A spin glass with unequal bonds on the maple-leaf lattice, repeating every 24 sites

The infinite maple-leaf lattice consists of the integer points (x, y) with x + 3y not divisible by 7, with metric R² = x² + xy + y². Spins σ = ±1 have H = −Σ J σσ′, with bonds on the pairs at R² = 1. The couplings have periods (6,−2) and (2,4). A cell's sites are a (4,−1), b (5,−1), c (1,0), d (2,0), e (3,0), f (4,0), g (5,0), h (0,1), i (1,1), j (2,1), k (3,1), l (5,1), m (6,1), n (0,2), o (2,2), p (3,2), q (4,2), r (5,2), s (6,2), t (1,3), u (2,3), v (3,3), w (4,3), x (1,4). Two letters name a bond, which may cross into the next cell. Unless listed, J = 1.

Sample 1: J = −1 on bh, bx, cv, dw, gl, lm, lr, pv, rs; J = −2 on cd, lq, ou, pu; J = 2 on as, de, mn, ms, mt, qr, vw; J = −3 on cw, ij, st; J = 3 on ch, ci, ej, hn, jk, ot.
Sample 2: J = −1 on bg, cv, fg, hi, jk, op, pv, qr, rw; J = −2 on ko, mt, ux; J = 2 on cw, gh, gn, hn, jo, ms, pq, pu, sx; J = −3 on mr, vw; J = 3 on ae, af, bh, di, ef, gl, lq, ot, ou.
Sample 3: J = −1 on bg, ek, fk, gn, lm, ot, qr, rw, tx; J = 2 on ab, as, bf, bh, bx, ch, de, di, gh, jk, mt, pu, qv, uv; J = −3 on ae, ax, hn, ij, mr, qw, st; J = 3 on dj, ef, gl, ln, lq, op, pv, sx.
Sample 4: J = −1 on bx, ci, cv, de, di, fg, fk, gh, hn, ij, jk, kp, ln, lr, mr, ms, mt, ou, rs, rw, sx; J = −2 on bg, dw, ux; J = 2 on ab, ch, op, tu, vw; J = −3 on bh, cd, gl, ko; J = 3 on as, bf, dj, pu, qr, qv, qw, st, uv.

Bound each sample's ground-state energy per cell, E₀, over all configurations of the infinite lattice.

Per cell, E = −S + 2W, where S is the sum of the strengths |J|, and W is that sum over the broken (positive) terms. A loop with a negative product of J is frustrated: it must break a bond. If such loops are weighted so that those through each term add to at most its strength, their total weight is at most W. Those tried here repeat no letter, and loops must close in the infinite lattice.

Sample 1 has S = 89. Its shortest candidates have 3 terms (abx, bgh, cdi, cdw, dij, gln, lmn, mrs, mst, otu, pqv, stx), and the best weights give W ≥ 10. Breaking ab, bg, di, dw, ln, ms, pq, sx, tu in every cell would pay for these, but gives afbx no break. Allowing up to 4, 5, 6, 7 terms (28, 50, 88, 146 candidates) gives 10, 10, 11, 12.
The certificate puts weight 1 on abx, bgh, cdi, cdw, lmn, mrs, mst, otu, stx, pqwvu, ijotmn, fglqvpk. So E₀ ≥ −89 + 2·12 = −65.
Setting σ = +1 only on a, b, d, e, f, j, k, l, o, p, t, and reversing all spins with each step of (2,4), breaks bg, bx, di, dw, fg, ln, mt, pq, rs, tu, tx, so W = 12 and E₀ = −65. The shortest loops proved 83% of W.

Sample 2 has S = 94. Its shortest candidates have 3 terms (bgh, chi, ejk, hin, lmr, lqr, mrs, mst, opu, pqv, puv, qvw, tux), and the best weights give W ≥ 10. Breaking bg, ej, hi, lr, op, qv, rs, st, tu, uv in every cell would pay for these, but gives bfgh no break. Allowing up to 4, 5, 6 terms (29, 53, 94 candidates) gives 23/2, 12, 13.
The certificate puts weight 1 on bgh, chi, lqr, mrs, mst, opu, puv, qvw, tux, bfgh, dekj, efkoj, ijotmn. So E₀ ≥ −94 + 2·13 = −68.
Setting σ = +1 only on o, r, t, u, v breaks bg, fg, hi, jk, jo, lr, pu, qv, rs, st, tx, so W = 13 and E₀ = −68. The shortest loops proved 77% of W.

Sample 3 has S = 104. Its shortest candidates have 3 terms (abx, aef, asx, bfg, bgh, dij, ejk, gln, hin, lmn, lqr, mrs, mst, otu, qrw, qvw, tux), and the best weights give W ≥ 15. Breaking af, ax, bg, di, ej, gn, hi, lm, ms, qr, tu, vw in every cell would pay for these, but gives abfe no break. Allowing up to 4, 5, 6, 7, 8 terms (39, 55, 100, 163, 284 candidates) gives 19, 19, 20, 41/2, 21.
The certificate puts weight 2 on asx, dij; 1 on abx, aef, bgh, ejk, gln, hin, lmn, lqr, mst, qvw, tux, abfe, cdji, cvqw, ghnl, fglqpk, bfedwrsx. So E₀ ≥ −104 + 2·21 = −62.
Setting σ = +1 only on a, m, n, t, w breaks ab, af, as, bg, cw, dw, ek, fk, ij, in, ln, ms, qr, tu, vw, so W = 21 and E₀ = −62. The shortest loops proved 71% of W. A ground state can break terms with spare strength only at zero density, and here these are ae, bh, ch, de, hn, jk, jo, ko, lq, mr, mt, op, ot, ou, pu, pv, qw, st, uv.

Sample 4 has S = 94. Its shortest candidates have 3 terms (abx, asx, bgh, cdi, chi, cvw, dej, efk, ejk, hin, lmn, lqr, mrs, opu, otu, qrw, stx, tux), and the best weights give W ≥ 13. Breaking ax, cv, di, ef, ej, gh, hi, lm, lq, mr, ou, rw, tx in every cell would pay for these, but gives aekf no break. Allowing up to 4, 5, 6, 7, 8, 9 terms (38, 62, 96, 162, 302, 706 candidates) gives 13, 13, 13, 14, 14, 15.
The certificate puts weight 1 on asx, bgh, cdi, dej, efk, hin, lmn, lqr, mrs, opu, qrw, tux, cdwv, abhcwvuts, bhcdwqpux. So E₀ ≥ −94 + 2·15 = −64.
Setting σ = −1 only on c, g, h, i, k, m, n, x breaks ax, ci, cw, de, dw, ek, gh, hn, lm, lr, ou, rs, rw, tx, so W = 15 and E₀ = −64. The shortest loops proved 87% of W.

All this took 2 s.